A lower bound from overlapping impurity models for a 14-site piece of the square lattice in the Hubbard model

The sites, with one orbital each, lie on a square grid:

     1   2   3
     4       5   6   7   8
 9  10  11  12      13  14

The 15 nearest-neighbour bonds are 1–2–3, 5–6–7–8, 9–10–11–12, 13–14, 1–4, 3–5, 4–10, 5–12, 7–13 and 8–14. The Hamiltonian is H = −t Σ hᵢⱼ + U Σ nᵢ↑nᵢ↓, where hᵢⱼ = Σσ (c†ᵢσ cⱼσ + h.c.) hops along a bond. Here t = 1 and U = 2, so energies are in units of t.

We bound E₀, the lowest energy of this finite lattice model with 14 electrons, by writing H as small impurity models plus free electrons.

Bounds are rounded outwards (lower ones down, upper ones up). Gaps and their percentages come from the printed numbers.

The one-electron levels are ±2.264, ±2.059, ±1.677, ±1.459, ±0.714, ±0.425 and 0 (twice), so 14 free electrons leave an open shell, with two in the two orbitals at 0. The best determinant found, which breaks spin symmetry with |n↑ − n↓| up to 0.65, gives −10.837 and a matrix-product state of bond dimension 320 gives E₀ ≤ −11.630. The difference, 0.793, serves as the correlation energy.

Let P be the spin-summed density matrix of free electrons at a temperature τ. For τ = 0.5, the best of seven tried for single sites, the chemical potential is 0.00 and the occupations, each rounded from its full value, are 1.98, 1.97, 1.93, 1.90, 1.61, 1.40, 1.00 (×2), 0.60, 0.39, 0.10, 0.07, 0.03 and 0.02. In P, site i is tied to just one other orbital, its bath fᵢ ∝ Σ Pᵢⱼcⱼ over j ≠ i. Since 2n↑n↓ = (n − 1)² + (n − 1), we take from H, for each site, the two-orbital piece (nᵢ − 1)² − vΣσ(c†ᵢσfᵢσ + h.c.), with fᵢ normalized. What remains has no interaction, and the lowest energies of all the parts add up to a lower bound, although the fᵢ overlap. A piece's lowest energy is 0.5 − √(0.25 + 4v²). Below, fᵢ is row i of 100P, rounded and without its smallest entries, for the first of the equivalent sites; v is tuned; and the slack is the piece's mean in the symmetry-averaged trial state less its bound.

sites | fᵢ ∝ | v | energy ≥ | slack
1 | 58c₄ + 55c₂ − 10c₉ − 6c₅ − 6c₁₁ | 0.48 | −0.5825 | 0.077
2 | 57c₃ + 55c₁ − 9c₆ − 6c₁₀ − 6c₁₂ | 0.44 | −0.5122 | 0.103
3 | 57c₂ + 49c₅ − 9c₄ − 7c₇ − 7c₁₁ + 4c₉ + 3c₁₄ | 0.43 | −0.4948 | 0.085
4 | 58c₁ + 48c₁₀ − 9c₃ − 6c₁₂ + 3c₆ | 0.37 | −0.3931 | 0.105
5 | 50c₆ + 49c₃ + 49c₁₂ − 6c₁ − 5c₈ − 5c₁₀ − 5c₁₃ | 0.51 | −0.6360 | 0.123
6 | 54c₇ + 50c₅ − 17c₁₄ − 9c₂ − 9c₁₁ + 3c₄ | 0.51 | −0.6360 | 0.067
7 | 54c₆ + 42c₈ + 42c₁₃ − 7c₃ − 7c₁₂ | 0.43 | −0.4948 | 0.119
8, 13 | 51c₁₄ + 42c₇ − 5c₅ | 0.24 | −0.1932 | 0.118
9 | 58c₁₀ − 11c₁₂ − 10c₁ + 4c₃ | 0.27 | −0.2360 | 0.068
10 | 58c₉ + 48c₄ + 47c₁₁ − 6c₂ − 5c₅ | 0.64 | −0.8742 | 0.074
11 | 59c₁₂ + 47c₁₀ − 9c₆ − 7c₃ − 6c₁ | 0.41 | −0.4605 | 0.101
12 | 59c₁₁ + 49c₅ − 11c₉ − 7c₇ − 6c₂ − 6c₄ + 3c₁₄ | 0.46 | −0.5471 | 0.072
14 | 51c₈ + 51c₁₃ − 17c₆ + 3c₃ + 3c₁₂ | 0.38 | −0.4098 | 0.099

The 14 pieces add up to at least −6.6634. H's one-body matrix less theirs has eigenvalues e = ±1.284, ±0.982, ±0.588, ±0.441, ±0.027, ±0.0004 and 0 (twice), and the remainder is Σ e(n − 1) over those orbitals. With 14 electrons Σ e(n − 1) is at least −6.645, so E₀ ≥ −6.645 − 6.6634 = −13.3084. The 14 pieces' slacks add up to 1.329, which is 79% of the 1.6784 between this and the upper bound.

With P unrounded, τ sets how far the baths reach. A piece can also be a bond with its baths (orthogonalized to it and each other), any one-body terms and tuned shares of U. Each bound is found and verified in about 0.2 s for sites and 1.0 s for bonds, and gaps are shares of the correlation energy.

τ | neighbours' share of Σ Pᵢⱼ², i ≠ j | E₀ ≥ from 14 sites | gap | E₀ ≥ from 15 bonds | gap
0.1 | 87% | −13.547 | 242% | −12.567 | 118%
0.2 | 90% | −13.418 | 225% | −12.504 | 110%
0.3 | 93% | −13.314 | 212% | −12.425 | 100%
0.5 | 97% | −13.292 | 210% | −12.305 | 85%
0.7 | 99% | −13.406 | 224% | −12.258 | 79%
1 | 99% | −13.582 | 246% | −12.277 | 82%
2 | >99.9% | −13.784 | 272% | −12.352 | 91%

Without baths, the bounds and gaps are −17.199 (702%) for sites, −15.563 (496%) for bonds, −13.962 (294%) for triples and −12.572 (119%) for connected sets of four. At best, −12.258 ≤ E₀ ≤ −11.630. At other U, the best of those temperatures give:

U | best determinant | E₀ ≤ | τ | E₀ ≥ from sites | gap | τ | E₀ ≥ from bonds | gap
0.5 | −15.537 | −15.599 | 0.1 | −16.017 | 674% | 0.2 | −15.812 | 344%
1 | −13.894 | −14.138 | 0.2 | −14.994 | 351% | 0.5 | −14.563 | 174%
4 | −6.820 | −8.123 | 1 | −10.519 | 184% | 1 | −8.837 | 55%
8 | −3.661 | −4.755 | 2 | −6.790 | 186% | 2 | −5.283 | 48%